How a Zeeman field on B4 polarizes the rest of boroxine

Boroxine, B₃H₃O₃, is the planar ring O–BH–O–BH–O–BH, numbered 1 to 6 in that order. The ring atoms lie on a circle in the yz plane, with z pointing from its centre to O1 and numbers increasing from +z towards +y, and outside bonds are radial. Its bonds, and their symmetric copies, are O1–B2 = 1.37 and B–H = 1.19 Å. Ĥ is the Coulomb Hamiltonian of 6 π electrons (36 more are frozen) in 6 orbitals: π₁² π₂² π₃² of Hartree–Fock (RHF) in cc-pVDZ, and the 3 virtual π combinations closest to the STO-3G space. Its rounded integrals define a finite-basis problem, not the continuum one. Energies are in Eh, with totals counted from E(RHF) = −300.708 Eh. The Fock levels are π₁ −0.640, π₂ −0.544, π₃ −0.544, π₄ 0.231, π₅ 0.231 and π₆ 0.352. Percentages are uncertified weights of vectors in excitations i → a of the RHF determinant (only the largest are listed).

ψ is the lowest of 95 ¹A₁ states (in C₂v), with energy E₀. Let O_b be the π spin S_z on atom b, in Löwdin-orthogonalized projections of the valence STO-3G functions. Adding −εO_a to Ĥ, where a is B4, changes ⟨O_b⟩ by εR_b to first order. Bound R_b, first when b is B2. Bounds are rounded outwards. Widths are taken from the printed bounds; other table entries, intermediate steps and diagnostics use unrounded values.

As an exception, the self-response's ratio to the uncoupled one comes from the printed numbers. Its range is rounded outwards.

R_b = 2⟨f|K⁻¹|g⟩, where K = Ĥ − E₀, and f and g are O_aψ and O_bψ, both triplets. An untimed diagonalization, then verified, supplies ψ and the gap in K ⪰ Δ for each symmetry in which f has a part:
symmetry | states | lowest state | Δ | f consists of | ‖f‖ | ‖g‖ | ⟨f, g⟩
³A₁ | 93 | 41% π₂ → π₄ | 0.410 | 40% π₁ → π₅ and 30% π₃ → π₅ | 0.2835 | 0.2001 | −0.0003

For any x and y, with residuals r = f − Kx and s = g − Ky, J = ⟨f, y⟩ + ⟨x, s⟩ is off by ⟨r|K⁻¹|s⟩. As ‖2K⁻¹ − 1/Δ‖ ≤ 1/Δ, R_b lies in 2J + (⟨r, s⟩ ± ‖r‖‖s‖)/Δ (Barnsley–Robinson). With x = y = 0 this is (−0.0002825 ± 0.2835×0.2001)/0.410 ≈ [−0.14, 0.14]. Taking x = f/ω, with f's mean excitation energy ω = 0.476, and y likewise, gives 0.00372 + (0.0008970 ± 0.04836×0.04073)/0.410 ≈ [0.0011, 0.0108]. Later rows make J stationary in larger spaces: the span of O_cψ over all atoms c, or excitations of the determinant. Widths are relative to the uncertified R_b = 0.00724.
x and y | dimension | ms | 2J | centre shift | ± | R_b | relative width | R_a
x = y = 0 | 0 | 0.6 | 0 | −0.001 | 0.138 | [−0.14, 0.14] | 3870% | [0.00, 0.40]
x ∝ f, y ∝ g | 1 | 0.6 | 0.00372 | 0.00219 | 0.0048 | [0.0011, 0.0108] | 134% | [0.337, 0.350]
span of all O_cψ | 3 | 1 | 0.00366 | 0.0024 | 0.00482 | [0.0012, 0.0109] | 134% | [0.337, 0.350]
singles | 5 | 0.7 | 0.0075 | −0.0004 | 0.026 | [−0.019, 0.034] | 732% | [0.317, 0.392]
up to doubles | 26 | 0.8 | 0.0049 | 0.004 | 0.0185 | [−0.010, 0.028] | 525% | [0.332, 0.381]
up to triples | 67 | 0.8 | 0.0072 | 0.00011 | 0.00081 | [0.0065, 0.0082] | 23% | [0.3441, 0.3464]
up to quadruples | 88 | 0.9 | 0.007217 | 0.000088 | 0.000134 | [0.00717, 0.00744] | 3.7% | [0.34452, 0.34483]

The 3 vectors made from the correlated ψ give an interval 3.9 times narrower than the 26 excitations of the determinant.

For all atoms, beside the uncertified sum over uncoupled RHF orbitals:
b | bonds from B4 | ⟨f, g⟩ | uncoupled | x ∝ f, y ∝ g | span of all O_cψ | up to quadruples | first of all the trial spaces to fix the sign
B4 | 0 | 0.0803 | 0.163 | [0.337, 0.350] | [0.337, 0.350] | [0.34452, 0.34483] | x ∝ f, y ∝ g
O3, O5 | 1 | −0.0388 | −0.072 | [−0.1717, −0.1619] | [−0.1717, −0.1620] | [−0.16807, −0.16778] | x ∝ f, y ∝ g
B2, B6 | 2 | −0.0003 | −0.007 | [0.0011, 0.0108] | [0.0012, 0.0109] | [0.00717, 0.00744] | x ∝ f, y ∝ g
O1 | 3 | −0.0021 | −0.006 | [−0.028, −0.016] | [−0.028, −0.016] | [−0.02361, −0.02326] | x ∝ f, y ∝ g

The signs provably alternate with the number of bonds. The uncoupled estimate has the wrong sign at B2. By the best bounds on R_a, the self-response is 2.11 to 2.12 times the uncoupled one.